Relaxation rate of a facilitated spin chain with additive rates

In equilibrium the sites of an infinite chain independently hold 0 or 1, with probabilities 1/5 and 4/5. Site i is redrawn at a rate equal to the number of the sets {i + 2} and {i − 1, i + 1, i + 3} that hold only 1's. Bound the generator's gap Δ.

All bounds are rounded outwards (lower ones down, upper ones up). The percentage width comes from the printed bounds, as does the percentage after “at least”, which is rounded down.

Minus the generator is H = Σhᵢ, where hᵢ = g(1 − average over site i), and the rate g depends on the context, which is written with a dot for that site. A site with 111 on its right is always mobile, so that string can spread to free any site, and only constants are invariant.

On 2 free sites (in parentheses) between fixed ones, the nonzero blocks of H are
0(00,01)010 (and 7 more with this spectrum): [[4,−4], [−1,1]]/5, eigenvalues 0, 1
0(00,01,10,11)101 (and 3 more with this spectrum): [[4,0,−4,0], [0,4,0,−4], [−1,0,5,−4], [0,−1,−1,2]]/5, characteristic polynomial x(x − 1)(5x² − 10x + 4), eigenvalues 0, (5 − √5)/5, 1, (5 + √5)/5
0(00,01,10,11)110: [[8,−4,−4,0], [−1,5,0,−4], [−1,0,5,−4], [0,−1,−1,2]]/5, eigenvalues 0, 1 (×2), 2
0(00,01,10,11)111 (and 1 more with this spectrum): [[8,−4,−4,0], [−1,5,0,−4], [−1,0,9,−8], [0,−1,−2,3]]/5, characteristic polynomial x(x − 1)(5x² − 20x + 19), eigenvalues 0, 1, (10 − √5)/5, (10 + √5)/5
1(00,01,10,11)111: [[8,−4,−4,0], [−1,9,0,−8], [−1,0,9,−8], [0,−2,−2,4]]/5, characteristic polynomial x(5x − 9)(5x² − 21x + 20), eigenvalues 0, (21 − √41)/10, 9/5, (21 + √41)/10

On 3 free sites, the slowest blocks of H are
0(000,001,010,011,100,101,110,111)010 (and 3 more with this spectrum): [[4,−4,0,0,0,0,0,0], [−1,5,0,0,0,−4,0,0], [0,0,4,−4,0,0,0,0], [0,0,−1,5,0,0,0,−4], [0,0,0,0,4,−4,0,0], [0,−1,0,0,−1,6,0,−4], [0,0,0,0,0,0,4,−4], [0,0,0,−1,0,−1,−1,3]]/5, characteristic polynomial x(x − 1)(5x² − 10x + 4)(125x⁴ − 500x³ + 675x² − 360x + 64), eigenvalues 0, 0.376, (5 − √5)/5, 0.641, 1, …
0(000,001,010,011,100,101,110,111)101: [[4,0,−4,0,0,0,0,0], [0,8,0,−4,0,−4,0,0], [−1,0,5,−4,0,0,0,0], [0,−1,−1,6,0,0,0,−4], [0,0,0,0,4,0,−4,0], [0,−1,0,0,0,5,0,−4], [0,0,0,0,−1,0,5,−4], [0,0,0,−1,0,−1,−1,3]]/5, characteristic polynomial x(x − 1)²(5x² − 10x + 4)(25x³ − 100x² + 115x − 32), eigenvalues 0, 0.409, (5 − √5)/5, 1 (×2), (5 + √5)/5, …

A short certificate, checked exactly, is M = 0.13{h₁,h₂} + 0.17{h₂,h₃} + 0.29{h₃,h₄} + 0.41{h₄,h₅} + 0.28{h₁,h₃} + 0.31{h₂,h₄} + 0.41{h₃,h₅} + 0.47{h₁,h₄} + 0.53{h₂,h₅} + {h₁,h₅} + ΣᵢΣ_P aᵢ(P) g(P) Pᵢ ≥ 0, where h = Σg(P) P, with one projector P for each context:
context | g | a₁, a₂, a₃, a₄, a₅ | g − Σa
0·010 | 1 | 0.09, 0.12, 0.2, 0.18, 0.19 | 0.22
0·011 | 1 | 0.35, −0.2, 0.36, 0.08, 0.19 | 0.22
0·110 | 1 | 0.15, 0.1, 0.3, 0.2, 0.03 | 0.22
0·111 | 1 | 0.6, 0.4, 0.25, −0.35, −0.12 | 0.22
1·010 | 1 | 0.1, 0.12, 0.22, 0.22, 0.12 | 0.22
1·011 | 1 | 0.3, −0.25, 0.4, 0.2, 0.13 | 0.22
1·101 | 1 | 0.03, 0.13, 0.19, 0.27, 0.16 | 0.22
1·110 | 1 | 0.1, 0.1, 0.3, 0.28, 0 | 0.22
1·111 | 2 | 0.75, 0.7, 0.1, 0.15, 0.08 | 0.22
The anticommutators have total weight 1 at each distance up to 4, as in H², and farther terms commute and have products ≥ 0. So the translates of M add up to at most H² − 0.22H, and Δ ≥ 0.22.

Upper bounds. A test function Σₓe^(ikx)uₓ gives Δ ≤ f/S, its Dirichlet form over its variance, per site. Below, [w] is 1 where the string w occurs and 0 elsewhere. For u = [000000] at k = 0, f sums probability × rate × |change|² over one direction of each move that contributes: 00000(1→0)01 16/390625 × 1/5 × 4; 00000(1→0)11 64/390625 × 1/5 × 1; 10000(1→0)01 64/390625 × 1/5 × 1. S is the Fourier sum of the covariances at all distances, and both come from unrounded values. The best few distinct bounds from each length of string, with k the best multiple of π/2 or π/3 for each u:
u | mean | covariance at distance 0, 1, … | k | S | f | Δ ≤
[0] | 1/5 | 4/25 | 0 | 4/25 | 656/3125 | 164/125
[00] | 1/25 | 24/625, 4/625 | 0 | 32/625 | 192/3125 | 6/5
[01] | 4/25 | 84/625, −16/625 | π | 116/625 | 784/3125 | 196/145
[000] | 1/125 | 124/15625, 24/15625, 4/15625 | 0 | 36/3125 | 192/15625 | 16/15
[100] | 4/125 | 484/15625, −16/15625, −16/15625 | π/2 | 516/15625 | 128/3125 | 160/129
[0000] | 1/625 | 0.00160, 0.000317, 24/390625, 4/390625 | 0 | 928/390625 | 192/78125 | 30/29
[00000] | 1/3125 | 0.000320, 0.0000639, 0.0000127, 2.46×10⁻⁶, … | 0 | 0.000479 | 0.000492 | 1.03
[000000] | 1/15625 | 0.0000640, 0.0000128, 2.56×10⁻⁶, 5.08×10⁻⁷, … | 0 | 23424/244140625 | 192/1953125 | 125/122
Optimizing u on 2, 3, 7, 9 sites (2, 4, 64, 256 parameters, 0.5 s) gives Δ ≤ 1.063, 0.870, 0.691, 0.666 at k = 0.

Lower bounds. Let εₘ be the least nonzero level of m consecutive terms with the worst fixed boundary. Terms more than 3 apart commute, so their products are ≥ 0, and ‖h‖ ≤ 2. Squaring the block and adding its translates, as Knabe did, then gives Δ ≥ (mεₘ − 3² × 2)/(m − 3), which no length below makes positive. More flexibly, a semidefinite program makes Σᵢⱼhᵢhⱼ/(m − |i − j|) − γΣhᵢ/m + Y⊗1 − 1⊗Y ≥ 0 on the block, where Y acts on the excited states of m − 1 terms, within each class of strings that they connect. Over all translates Y cancels and only distant products are missing, so H² ≥ γH and Δ ≥ γ.
m | largest matrix | εₘ ≥ | that boundary | unknowns in Y | γ | seconds
4 | 16 | 0.3034 | 0…010 | 308 | 0.338 | 0.2
5 | 32 | 0.3034 | 0…100 | 1360 | 0.375 | 1
6 | 64 | 0.3034 | 0…000 | 5712 | 0.375 | 27
7 | 128 | 0.3034 | 0…000 | – | not run | 0.1
8 | 256 | 0.3034 | 0…000 | – | not run | 0.4

What mattered at m = 5. Each version of that inequality is limited by a worst block state (uncertified), whose products at distance 0, 1, … add up to about the best γ, in units of its energy. With Y = 0 it has 16, 27, 42, 15, ≈0% of its energy on successive terms, whereas Y forces equal shares.
version | % of its energy in the leading contexts | products by distance | γ
Y = 0 | 1·101: 42, 0·010: 35, 0·111: 14, 1·010: 6, the rest: 3 | 1.0000, −0.4594, −0.5386, 0.0122, ≈0 | 0.0141
no products beyond distance 3 | 0·010: 71, 1·101: 21, 1·010: 4, 0·111: 1, the rest: 3 | 1.011, −0.359, −0.202, −0.088 | 0.360
full | 1·101: 39, 1·010: 29, 0·010: 24, 1·110: 6, the rest: 2 | 1.000, −0.486, −0.138, ≈0, ≈0 | 0.375

So 0.375 ≤ Δ ≤ 0.666, a width of 44% of the upper bound. The level ε₈ ≤ 0.3035, with 14, 24, 47, 15, ≈0, ≈0, ≈0, ≈0% of its energy on successive terms (averaged over its degenerate states), lies at least 19% below Δ: the ends put it inside the bulk gap.